Bounds on the lowest ²A₁ and ⁴B₂ levels of three electrons on charges 1/2, 1/2, 3/2, 1/2 and 1/2 (trigonal bipyramid, R = 2.5 bohr)

Three electrons move in the continuum around fixed point charges: X(1) and X(2) are the poles of a trigonal bipyramid with every edge R, and X(3), X(4) and X(5) go round its equator, where R = 2.5. In atomic units Ĥ = h₁ + h₂ + h₃ + 1/r₁₂ + 1/r₁₃ + 1/r₂₃, with h = −∇²/2 − (1/2)/r_X(1) − (1/2)/r_X(2) − (3/2)/r_X(3) − (1/2)/r_X(4) − (1/2)/r_X(5). Energies omit the Coulomb energy among the centres, 5·(1/4)/2.5 + 4·(3/4)/2.5 + (1/4)/4.082 ≈ 1.761. The point group is C2v, with X(1) at (0, 2.04, −0.41), X(3) at (0, 0, 1.03) and X(4) at (1.25, 0, −1.13) and the others placed by symmetry. In each of the sectors ²A₁ (totally symmetric) and ⁴B₂ (transforming like y), the levels are E₀ ≤ E₁ ≤ …, with each multiplet counted once. Enclose E₀.

Bounds are rounded outwards (lower ones and ρ down, upper ones up). Percentage gaps come from the printed numbers.

The simplest bound unites the centres. With the hydrogen-like g_A = −∇²/2 − 3.5/r_A, h = (1/7)g_X(1) + (1/7)g_X(2) + (3/7)g_X(3) + (1/7)g_X(4) + (1/7)g_X(5), so dropping the repulsion and filling each g's shells gives at least −13.78125 for doublets (1s² 2s) and −9.1875 for quartets (1s 2s 2p). The states of h below −0.297 are counted by the eigenvalues above 1 of its Birman–Schwinger kernel. Expanding that in 1425 Sturmians, with a bound on the rest, shows that eigenvalue number 30 is at most 0.957, so there are only 29: 12×a₁ + 7×b₂ + 7×b₁ + 3×a₂. Gaussian orbitals |i⟩ approximate those, and 3×a₁ + b₂ + b₁ more allow for correlation. Bounds on their residuals prove h ≥ Σ eᵢ|i⟩⟨i| − 0.297(1 − P), where P projects on all 34. These are the main ones used below, with their radius about the centre of charge, their mean inverse distance from each kind of centre (which shows where they sit) and their e:

orbital | √⟨r²⟩ | ⟨1/r_X(1)⟩ | ⟨1/r_X(3)⟩ | ⟨1/r_X(4)⟩ | e
1a₁ | 1.44 | 0.42 | 1.45 | 0.43 | −1.9484
2a₁ | 2.11 | 0.45 | 0.60 | 0.60 | −1.2352
1b₂ | 2.43 | 0.55 | 0.47 | 0.39 | −1.0850
1b₁ | 2.43 | 0.37 | 0.46 | 0.52 | −1.0180
3a₁ | 3.3 | 0.36 | 0.46 | 0.31 | −0.8107
4a₁ | 3.3 | 0.39 | 0.36 | 0.37 | −0.7024
2b₂ | 3.5 | 0.35 | 0.37 | 0.31 | −0.6523
5a₁ | 3.7 | 0.31 | 0.35 | 0.35 | −0.6347
1a₂ | 3.7 | 0.32 | 0.31 | 0.31 | −0.6099

Without repulsion a configuration has its bare energy, the sum of its e. Bazley's projection restores part of the repulsion: by Cauchy–Schwarz, 1/r₁₂ is at least the operator that is (Q r₁₂ Q)⁻¹ on a set Q of orbital pairs and 0 elsewhere. One use of it is to split Ĥ into pairs, as half the sum of hᵢ + hⱼ + 2/rᵢⱼ. Each term is then above −2.445 (³A₁) as a triplet and −2.638 (¹A₁) as a singlet. That gives (3/4)(−2.445 − 2.638) ≥ −3.813 for doublets, which have on average 3/2 pairs of each kind, and (3/2)(−2.445) ≥ −3.668 for quartets, whose three pairs are all triplets. With the three projected repulsions kept together, a state with an electron outside P is only known to lie above the other two electrons' bound plus that electron's −0.297. That is a ceiling on the bounds, at −3.178 − 0.297 = −3.475 for doublets and −2.796 − 0.297 = −3.093 for quartets. With all pairs in Q, the sectors with the lowest bounds are:

sector | lowest configuration | bare | configurations | E₀ ≥
²A₁ | (1a₁)² 2a₁ | −1.9484 − 1.9484 − 1.2352 = −5.1320 | 3559 | −3.622
²B₂ | (1a₁)² 1b₂ | −1.9484 − 1.9484 − 1.0850 = −4.9818 | 3272 | −3.538
²B₁ | (1a₁)² 1b₁ | −1.9484 − 1.9484 − 1.0180 = −4.9148 | 3272 | −3.484
²A₂ | (1a₁)² 1a₂ | −1.9484 − 1.9484 − 0.6099 = −4.5067 | 2987 | ceiling
⁴B₂ | 1a₁ 2a₁ 1b₂ | −1.9484 − 1.2352 − 1.0850 = −4.2686 | 1504 | −3.206
⁴B₁ | 1a₁ 2a₁ 1b₁ | −1.9484 − 1.2352 − 1.0180 = −4.2016 | 1504 | −3.142
⁴A₂ | 1a₁ 1b₂ 1b₁ | −1.9484 − 1.0850 − 1.0180 = −4.0514 | 1444 | ceiling
⁴A₁ | 1a₁ 2a₁ 3a₁ | −1.9484 − 1.2352 − 0.8107 = −3.9943 | 1532 | ceiling

The next bare energies in ²A₁ are (1a₁)² 3a₁ at −4.7075, (1a₁)² 4a₁ at −4.5992 and (1a₁)² 5a₁ at −4.5315. The next bare energies in ⁴B₂ are 1a₁ 1b₂ 3a₁ at −3.8441, 1a₁ 2a₁ 2b₂ at −3.8359 and 1a₁ 1b₂ 4a₁ at −3.7358. With Q limited to pairs of the lowest orbitals (58 s in all), the ceiling and the first two levels' bounds are:

orbitals | ²A₁ ceiling | E₀ ≥ | E₁ ≥ | ⁴B₂ ceiling | E₀ ≥ | E₁ ≥
2 | −3.524 | −4.119 | −4.038 | −3.331 | −3.904 | −3.845
3 | −3.522 | −4.035 | −3.985 | −3.264 | −3.577 | −3.485
4 | −3.519 | −4.033 | −3.925 | −3.116 | −3.485 | −3.471
6 | −3.509 | −3.846 | −3.785 | −3.110 | −3.466 | −3.345
9 | −3.506 | −3.782 | −3.663 | −3.106 | −3.341 | −3.240
13 | −3.503 | −3.662 | −3.642 | −3.104 | −3.222 | −3.207
29 | −3.499 | −3.655 | ceiling | −3.101 | −3.217 | ceiling
31 | −3.488 | −3.644 | ceiling | −3.097 | −3.213 | ceiling
34 | −3.475 | −3.622 | ceiling | −3.093 | −3.206 | ceiling

For a normalized ψ of K symmetrized correlated Gaussians, λ = ⟨Ĥ⟩ is an upper bound and r = (Ĥ − λ)ψ is the residual. If λ < ρ ≤ E₁, then (Ĥ − E₀)(Ĥ − ρ) ≥ 0, which gives Temple's E₀ ≥ λ − ‖r‖²/(ρ − λ). Even with half its kinetic energy, h is certified to stay above −3.3. So with T the electrons' kinetic energy and any s > 0, Ĥ + c ≥ (T + s)/2 for c = 9.9 + s/2. Dividing the product by Ĥ + c discounts the residual's short wavelengths, and gives the weighted bound E₀ ≥ λ − μ(ρ + c)/(ρ − λ) for a certified μ ≥ 2⟨r|(T + s)⁻¹|r⟩. Both norms are rounded up far enough to cover the rounding of λ.

²A₁ has ρ = −3.475, s = 2 and c = 10.9:

K | λ | ‖r‖² | μ | Temple's bound | weighted bound | seconds
1 | −3.229 | 1.83 | 0.385 | no bound | no bound | 0.2
2 | −3.346 | 1.89 | 0.232 | no bound | no bound | 0.4
4 | −3.483 | 1.93 | 0.134 | −244.8 | −127.852 | 0.9
8 | −3.527 | 1.57 | 0.0580 | −33.8 | −11.809 | 2.3
16 | −3.553 | 0.963 | 0.0238 | −15.9 | −5.819 | 7.6
32 | −3.564 | 0.678 | 0.00939 | −11.19 | −4.348 | 23
64 | −3.567 | 0.366 | 0.00294 | −7.55 | −3.805 | 80

In the last row ρ − λ = 0.092, so the weighted bound subtracts 0.00294·7.425/0.092 ≤ 0.238.

⁴B₂ has ρ = −3.093, s = 2 and c = 10.9:

K | λ | ‖r‖² | μ | Temple's bound | weighted bound | seconds
1 | −2.962 | 1.72 | 0.287 | no bound | no bound | 0.2
2 | −3.099 | 1.67 | 0.116 | −281.5 | −154.035 | 0.4
4 | −3.145 | 1.34 | 0.0605 | −29.0 | −12.229 | 1.1
8 | −3.172 | 0.793 | 0.0259 | −13.3 | −5.732 | 3.2
16 | −3.183 | 0.595 | 0.0124 | −9.80 | −4.259 | 8.7
32 | −3.188 | 0.361 | 0.00423 | −6.99 | −3.536 | 26
64 | −3.190 | 0.191 | 0.00141 | −5.16 | −3.304 | 82

In the last row ρ − λ = 0.097, so the weighted bound subtracts 0.00141·7.807/0.097 ≤ 0.114.

Here are the lower bounds together. In brackets is each one's gap to the best upper bound, relative to the ionization energy (the ion's ground energy, from a separate trial function, less this level's upper bound: −3.141 + 3.567 = 0.426 for ²A₁) and the mean electron repulsion (0.965 for ⁴B₂).

method | ²A₁ | ⁴B₂
united centres | −13.782 (2398%) | −9.188 (622%)
bare | −5.1320 (367%) | −4.2686 (112%)
pairs | −3.813 (58%) | −3.668 (50%)
Bazley, 34 orbitals | −3.622 (13%) | −3.206 (1.7%)
Temple | −7.55 (935%) | −5.16 (204%)
weighted | −3.805 (56%) | −3.304 (12%)
E₀ ∈ | [−3.622, −3.567] | [−3.206, −3.190]

⁴B₂ − ²A₁ is in [0.361, 0.432], and the first row whose bound on ⁴B₂ proves that order is "Bazley, 34 orbitals". The lowest doublet is ²A₁, as the same methods give ²B₂ ≥ −3.538, ²B₁ ≥ −3.484 and at least −3.475 in every other sector. The lowest quartet is ⁴B₂, as the same methods give ⁴B₁ ≥ −3.142 and at least −3.093 in every other sector. The last trial functions have these means, which are not bounds (Σ runs over the electrons or their pairs, and equivalent centres are averaged):

state | kinetic energy | r₁₂ | Σ1/rᵢⱼ | Σ1/r_X(1) | Σ1/r_X(3) | Σ1/r_X(4)
²A₁ | 1.868 | 3.03 | 1.310 | 1.236 | 2.751 | 1.383
⁴B₂ | 1.909 | 3.60 | 0.965 | 1.340 | 2.279 | 1.305